Two-electron density-matrix bounds for oxamide (C₂H₄N₂O₂), (12e, 11o)

The model geometry is planar C2h, with these bond lengths in Å: C1–N1, C2–N2 1.34; C1–O1, C2–O2 1.21; C1–C2 1.54; N1–H1, N2–H4 1.01; N1–H2, N2–H3 1.01. Angles: C2–C1–N1 112°, O1–C1–N1 126°, H1–N1–C1 117°, H2–N1–C1 122°. Dihedrals: N2–C2–C1–N1 180°, C2–C1–N1–H1 0°. H is the Coulomb Hamiltonian of 12 electrons in the 11 natural orbitals of a ¹Ag CASSCF/def2-SVP solution, with 17 inner orbitals (8 ag, 1 bg, 8 bu) kept full. This finite model is defined by its integrals in double precision, and its lower bounds say nothing about the continuum.

Orbitals (C2h labels; main atomic weights):
1 (au): π(C–N, C–C); N 2p 76%, C 2p 23%
2 (ag): σ(C–C, N–H); N 2p 37%, H2/H3 1s 25%, C 2p 16%
3 (bu): σ(N1–H2, N2–H3); N 2p 48%, H2/H3 1s 36%
4 (ag): σ(C1–C2); C 2p 52%, C 2s 20%
5 (au): π(C–O, C–C); O 2p 65%, C 2p 25%
6 (bg): mixed π; O 2p 77%, C 2p 18%
7 (au): π*(C–N, C–O); C 2p 50%, O 2p 33%
8 (bg): π*(C–O, C–C); C 2p 62%, O 2p 21%
9 (bu): σ*(C1–C2); C 2p 41%, C 2s 33%
10 (ag): σ*(N1–H2, N2–H3); H2/H3 1s 58%, N 2p 24%
11 (bu): σ*(C–C, N–H); H2/H3 1s 46%, N 2p 22%

The determinant Φ with occupations |22222200000⟩ lies at −336.4697 hartree. E is H's lowest singlet eigenvalue, in millihartree (mEh) from there, and −E will be called the correlation energy. How closely does each positivity condition bound E, and what does it forbid?

Energy bounds are rounded outwards (lower ones down, upper ones up). The gaps and percentages that follow come from the printed numbers, and are rounded down where marked ≥.

⟨H⟩ is linear in the one- and two-electron density matrices (the moments), so its minimum under conditions that every state obeys is a lower bound, here certified in interval arithmetic. The minimizing moments are called the optimum. With annihilators a, occupations n = a†a and their total N, ⟨B†B⟩ ≥ 0 for any linear combination B of monomials aa (D), a†a† (Q) or a†a (G). For aaa (T1) or a†aa (T2), the three-electron terms cancel in ⟨B†B + BB†⟩ ≥ 0. The moments are spin-invariant, and obey the sum rules ⟨X(N − 12)⟩ = ⟨XS_z⟩ = 0 for X = 1 or a†a. So the 12 electrons form 21 singlet and 45 triplet pairs, and the 10 holes 15 and 30. The 1,027 distinct moments fill blocks of these sizes.
operators | Ag | Bg | Au | Bu
D, Q, spin 0 | 21 | 15 | 15 | 15
D, Q, spin 1 | 10 | 15 | 15 | 15
G, spin 0 | 31 | 30 | 30 | 30
G, spin 1 | 31 | 30 | 30 | 30
T1, spin 1/2 | 110 | 110 | 110 | 110
T1, spin 3/2 | 40 | 45 | 40 | 40
T2, spin 1/2 | 333 | 332 | 333 | 333
T2, spin 3/2 | 150 | 155 | 150 | 150

H couples Φ by V = 162 mEh to a function with occupations |22221111000⟩ that lies Δ = 1497 above it, so those two alone reach about Δ/2 − √(V² + Δ²/4) = −17. Full CI (15,396 ¹Ag functions) gives a state Ψ with the leading weights |22222200000⟩ 0.920, |22221111000⟩ 0.024, |22222020000⟩ 0.011, |22220220000⟩ 0.0086, |21122200011⟩ 0.0043, |22222002000⟩ 0.0040 and occupations 1.997, 1.984, 1.983, 1.980, 1.948, 1.943, 0.068, 0.044, 0.019, 0.017, 0.016. Ψ proves E ≤ −113.0552 and is numerically exact, so a lower bound's gap to that is its own slack. Among cheaper upper bounds, CISD (136 functions) gives −106.5, CISDT (884 functions) gives −106.9 and CISDTQ (3,448 functions) gives −112.905.

In the ladder, Pauli caps each spin orbital at one electron. An eigenvalue is the least value of a condition's mean square over B with coefficients of norm 1, and the last column has those below −10⁻⁵ of the next two conditions, at each optimum.
conditions | E ≥ | gap | gap over −E | seconds | eigenvalues
D | −11490 | 11376.9448 | 10063% | 0.9 | Q −5.0, G −30
D+Pauli | −5981 | 5867.9448 | 5190% | 1.3 | Q −1.0, G −10
DQ | −1064 | 950.9448 | 841% | 1.2 | G −4.0, T1 −0.50
DG | −128.09 | 15.0348 | 13% | 1.1 | Q −0.029, T1 −0.027
DQG | −122.48 | 9.4248 | 8.3% | 1.5 | T1 −0.0069, T2 −0.010
DQG+T1 | −115.90 | 2.8448 | 2.5% | 3.8 | T2 −0.0029
DQG+T2 | −113.2046 | 0.1494 | 0.13% | 39 | T1 −0.00002
DQG+T1+T2 | −113.2019 | 0.1467 | 0.13% | 32 | –

D alone lets orbital 3 [σ(N1–H2, N2–H3)] hold 5.68 electrons, and Pauli closes 48% of the D gap.

The D+Pauli optimum violates Q, for example on orbitals 4 [σ(C1–C2)] and 6 [mixed π]. For B = a†₄↑a†₆↓, B†B = (1−n₄↑)(1−n₆↓) = 1 − n₄↑ − n₆↓ + n₄↑n₆↓ has the rounded mean 0.000 in Ψ, but −0.984 in that optimum. In all, Q closes 84% of the D+Pauli gap. Imposing this inequality alone gives E ≥ −5905, or 1.5% of the gain from Q. All of Q on these 2 orbitals gives E ≥ −5825, or 3.2% of that gain.

The DQ optimum violates G, for example on orbitals 5 [π(C–O, C–C)], 6 [mixed π], 7 [π*(C–N, C–O)] and 8 [π*(C–O, C–C)]. Take B₁ = a†₇↑a₈↑ and B₂ = a†₅↑a₆↑.
rounded mean of | Ψ | DQ
B₁†B₁ = (1−n₇↑)n₈↑ = n₈↑ − n₇↑n₈↑ | 0.021 | 0.081
B₂†B₂ = (1−n₅↑)n₆↑ = n₆↑ − n₅↑n₆↑ | 0.025 | −0.036
B₁†B₂ = a†₈↑a₇↑a†₅↑a₆↑ = a†₅↑a†₈↑a₇↑a₆↑ | −0.013 | −1.281
The last column's −0.036 for B₂ is already impossible, and the cross term makes it worse. For B = B₁ + B₂, ⟨B†B⟩ = 0.081 − 0.036 − 2×1.281 = −2.517, against 0.020 in Ψ. In all, G closes 99.0% of the DQ gap. Imposing this 2×2 block alone gives E ≥ −1055, or 1.0% of the gain from G. All of G on these 4 orbitals gives E ≥ −795, or 29% of that gain.

The DG optimum violates Q, for example on orbitals 4 [σ(C1–C2)], 5 [π(C–O, C–C)] and 7 [π*(C–N, C–O)]. Take B₁ = a†₇↑a†₇↓, B₂ = a†₅↑a†₅↓ and B₃ = a†₄↑a†₄↓.
rounded mean of | Ψ | DG
B₁†B₁ = (1−n₇↑)(1−n₇↓) = 1 − n₇↑ − n₇↓ + n₇↑n₇↓ | 0.9529 | 0.9460
B₂†B₂ = (1−n₅↑)(1−n₅↓) = 1 − n₅↑ − n₅↓ + n₅↑n₅↓ | 0.0131 | 0.0214
B₃†B₃ = (1−n₄↑)(1−n₄↓) = 1 − n₄↑ − n₄↓ + n₄↑n₄↓ | 0.0058 | 0.0070
B₁†B₂ = a₇↓a₇↑a†₅↑a†₅↓ = a†₅↑a†₅↓a₇↓a₇↑ | −0.0931 | −0.0980
B₁†B₃ = a₇↓a₇↑a†₄↑a†₄↓ = a†₄↑a†₄↓a₇↓a₇↑ | −0.0124 | −0.0623
B₂†B₃ = a₅↓a₅↑a†₄↑a†₄↓ = a†₄↑a†₄↓a₅↓a₅↑ | 0.0015 | −0.0064
For B = B₁ + 4B₂ + 5B₃, the last column gives ⟨B†B⟩ = 0.9460 + 16×0.0214 + 25×0.0070 − 8×0.0980 − 10×0.0623 − 40×0.0064 = −0.1996, against 0.4987 in Ψ. In all, Q closes 37% of the DG gap. Imposing this 3×3 block alone gains next to nothing. All of Q on these 3 orbitals gains next to nothing.

The DQG optimum violates T1, for example on orbitals 5 [π(C–O, C–C)], 6 [mixed π] and 8 [π*(C–O, C–C)]. For B = a₈↑a₆↑a₅↑ (braces are anticommutators), {B†, B} = n₅↑n₆↑n₈↑ + (1−n₅↑)(1−n₆↑)(1−n₈↑) = 1 − n₅↑ − n₆↑ − n₈↑ + n₅↑n₆↑ + n₅↑n₈↑ + n₆↑n₈↑ has the mean 0.001 in Ψ, but −0.003 in that optimum. In all, T1 closes 70% of the DQG gap. Imposing this inequality alone gives E ≥ −122.17, or 4.7% of the gain from T1. All of T1 on these 3 orbitals gives E ≥ −122.17, or 4.7% of that gain.

The DQG optimum violates T2, for example on orbitals 5 [π(C–O, C–C)], 6 [mixed π], 7 [π*(C–N, C–O)] and 8 [π*(C–O, C–C)]. Take B₁ = a†₇↓a₈↑a₆↑ and B₂ = a†₈↓a₈↑a₅↑.
rounded mean of | Ψ | DQG
{B₁†, B₁} = n₆↑(1−n₇↓)n₈↑ + (1−n₆↑)n₇↓(1−n₈↑) = n₇↓ − n₆↑n₇↓ + n₆↑n₈↑ − n₇↓n₈↑ | 0.0158 | 0.0142
{B₂†, B₂} = n₅↑n₈↑(1−n₈↓) + (1−n₅↑)(1−n₈↑)n₈↓ | 0.0134 | 0.0112
{B₁†, B₂} = −[n₈↑ + (1−n₈↑)]a†₆↑a†₈↓a₇↓a₅↑ = −a†₆↑a†₈↓a₇↓a₅↑ | 0.0131 | 0.0142
In the last column the cross term's size exceeds the Cauchy–Schwarz limit √(0.0142×0.0112) = 0.0126. For B = B₁ − B₂, ⟨B†B + BB†⟩ = 0.0142 + 0.0112 − 2×0.0142 = −0.0030, against 0.0030 in Ψ. In all, T2 closes 98% of the DQG gap. Imposing this 2×2 block alone gives E ≥ −122.35, or 1.4% of the gain from T2. All of T2 on these 4 orbitals gives E ≥ −122.08, or 4.3% of that gain.

The DQG+T1 optimum violates T2, for example on orbitals 1 [π(C–N, C–C)], 7 [π*(C–N, C–O)] and 8 [π*(C–O, C–C)]. Take B₁ = a†₁↓a₈↑a₇↑, B₂ = a†₈↓a₇↑a₁↑ and B₃ = a†₇↓a₈↑a₁↑.
rounded mean of | Ψ | DQG+T1
{B₁†, B₁} = (1−n₁↓)n₇↑n₈↑ + n₁↓(1−n₇↑)(1−n₈↑) = n₁↓ − n₁↓n₇↑ − n₁↓n₈↑ + n₇↑n₈↑ | 0.94390 | 0.94624
{B₂†, B₂} = n₁↑n₇↑(1−n₈↓) + (1−n₁↑)(1−n₇↑)n₈↓ | 0.02067 | 0.01951
{B₃†, B₃} = n₁↑(1−n₇↓)n₈↑ + (1−n₁↑)n₇↓(1−n₈↑) | 0.00882 | 0.00755
{B₁†, B₂} = [n₇↑ + (1−n₇↑)]a†₈↑a†₈↓a₁↓a₁↑ = a†₈↑a†₈↓a₁↓a₁↑ | −0.01122 | −0.01334
{B₁†, B₃} = −[n₈↑ + (1−n₈↑)]a†₇↑a†₇↓a₁↓a₁↑ = −a†₇↑a†₇↓a₁↓a₁↑ | 0.02222 | 0.03000
{B₂†, B₃} = −[n₁↑ + (1−n₁↑)]a†₇↑a†₇↓a₈↓a₈↑ = −a†₇↑a†₇↓a₈↓a₈↑ | −0.01261 | −0.01185
For B = B₁ − 19B₂ − 32B₃, the last column gives ⟨B†B + BB†⟩ = 0.94624 + 361×0.01951 + 1024×0.00755 + 38×0.01334 − 64×0.03000 − 1216×0.01185 = −0.10213, against 1.10797 in Ψ. In all, T2 closes 95% of the DQG+T1 gap. Imposing this 3×3 block alone gains next to nothing. All of T2 on these 3 orbitals gains next to nothing.

The optima's moments, here and above, are uncertified. In this selection, n with no arrow counts both spins, and S is an orbital's spin.
rounded mean of | Ψ | DQG+T1+T2 | DQG+T1 | DQG | DQ
n₁ | 1.997 | 1.997 | 1.996 | 1.992 | 1.922
n₂ | 1.984 | 1.984 | 1.984 | 1.982 | 1.007
n₃ | 1.983 | 1.983 | 1.983 | 1.982 | 1.006
n₄ | 1.980 | 1.980 | 1.978 | 1.977 | 1.008
n₅ | 1.948 | 1.948 | 1.948 | 1.945 | 1.065
n₆ | 1.943 | 1.943 | 1.943 | 1.940 | 1.008
n₇ | 0.068 | 0.069 | 0.071 | 0.078 | 1.008
n₈ | 0.044 | 0.044 | 0.044 | 0.044 | 0.996
n₉ | 0.019 | 0.019 | 0.020 | 0.023 | 0.992
n₁₀ | 0.017 | 0.017 | 0.018 | 0.018 | 0.994
n₁₁ | 0.016 | 0.016 | 0.017 | 0.018 | 0.994
a†₇↑a†₇↓a₆↓a₆↑ | −0.103 | −0.103 | −0.102 | −0.107 | −0.063
a†₇↑a†₇↓a₅↓a₅↑ | −0.093 | −0.093 | −0.094 | −0.091 | 0.057
a†₈↑a†₈↓a₆↓a₆↑ | −0.065 | −0.065 | −0.067 | −0.069 | 0.056
S₅·S₆ | −0.018 | −0.018 | −0.017 | −0.020 | 0.351
S₇·S₈ | −0.018 | −0.018 | −0.017 | −0.018 | 0.310

So −113.2019 ≤ E ≤ −113.0552. CISD provably holds at least 106.5/122.48 ≥ 86.9% of the correlation energy by DQG, and 106.5/113.2019 ≥ 94.0% by DQG+T1+T2.